Free energy of the Ising ferromagnet on the body-centred cubic lattice with second neighbours

The infinite body-centred cubic lattice with second neighbours has a site at each integer (x,y,z). Sites that differ by (1,0,0), (0,1,0), (0,0,1) or (1,1,1) share a bond of type 1, and those that differ by (1,1,0), (1,0,1) or (0,1,1) share a bond of type 2. Each site has a spin + or −, and δᵢⱼ is 1 for equal spins and 0 otherwise. The Boltzmann weight has a factor (11/10)^δᵢⱼ for each bond of type 1 and (4/3)^δᵢⱼ for each bond of type 2. Up to a shift of the energy's zero, that is H = −ΣJσᵢσⱼ with βJ₁ = 0.048 and βJ₂ = 0.144. Z sums these weights on a box of N sites with free boundaries. Bound p = lim (ln Z)/N, which is −βf per site.

Bounds are rounded outwards (lower ones down, upper ones up), and the gaps between them come from the printed numbers.

Give the states +, − independent probabilities (6/7, 1/7) on every site. By Gibbs–Bogoliubov, p is at least any state's entropy plus its mean log weight, here 0.4101 + (148/49) ln(11/10) + (111/49) ln(4/3), so p ≥ 1.3496.

Order the sites by z, then y, then x, and write the weight as a product of one factor W per site, which depends on that site and on a few earlier ones, its shield. Summing over the last site turns its W into a number R(shield), and so on backwards, so each site multiplies Z by between min R and max R. Moving a positive factor from some sites in one W to their translates in another leaves p unchanged, and can make R more even. Site 0 is the origin, and its shield is the first k of 1, 2, … = (−1,0,0), (0,−1,0), (−1,−1,0), (0,0,−1), (−1,0,−1), (0,−1,−1), (−1,−1,−1), (1,−1,0), (0,1,−1), (1,0,−1), (1,1,−1), (−1,1,−1), (1,−1,−1), (−2,0,0). Shield states are listed up to reversing all spins.

With nothing moved, only the sites that interact with site 0 matter.
W = (11/10)^(δ₀₁ + δ₀₂ + δ₀₄ + δ₀₇) · (4/3)^(δ₀₃ + δ₀₅ + δ₀₆). The 64 sums run from R(++++−−+) = 1.952 + 1.778 = 3.730 to R(+++++++) = 3.470 + 1 = 4.470.
Hence, rounding outwards, 3.729 ≤ e^p ≤ 4.471, and 1.316 ≤ p ≤ 1.498.

Next, arbitrary moved factors are optimized for each side separately, the lower one by a local search. The upper bound is then the Markov entropy decomposition, which replaces the entropy per site by that of a site given its shield. Gaps are relative to Δ = p − 1.3153, the gain over uniformly random states, which is 0.0592 at the midpoint of the best bounds.
k | shield states | p ≥ | p ≤ | gap/Δ | time
7 | 64 | 1.355 | 1.442 | 147% | 0.2 s
8 | 128 | 1.356 | 1.418 | 105% | 0.3 s
9 | 256 | 1.357 | 1.415 | 98% | 0.5 s
10 | 512 | 1.358 | 1.415 | 96% | 1 s
11 | 1,024 | 1.359 | 1.402 | 73% | 2 s
12 | 2,048 | 1.360 | 1.395 | 59% | 3 s
13 | 4,096 | 1.361 | 1.389 | 47% | 8 s
14 | 8,192 | 1.361 | 1.388 | 46% | 35 s

Adding (1,−1,0) at k = 8 divides the gap by 1.4. The Bethe approximation, 1.3619, is not excluded by the bounds. At k = 10, the upper bound is 1.498 with nothing moved, no better with one-site factors, 1.416 with pairs, no better with triples and 1.415 with four-site factors, as with all factors.

The local distribution that attains the k = 14 upper bound has, uncertified, ⟨δᵢⱼ⟩ = 0.666 on type 1 and ⟨δᵢⱼ⟩ = 0.690 on type 2, against 0.755 and 0.755 in the product state. With the weight (4/3)^(δᵢⱼ) changed to w^(δᵢⱼ), the bounds on p are these.
w | product state ≥ | k = 10 ≥ | k = 10 ≤
11/10 | 1.026 | 1.027 | 1.047
6/5 | 1.157 | 1.161 | 1.204
5/4 | 1.220 | 1.230 | 1.282
4/3 | 1.349 | 1.358 | 1.415
3/2 | 1.644 | 1.648 | 1.686
5/3 | 1.937 | 1.938 | 1.958
5/2 | 3.131 | 3.13203 | 3.13282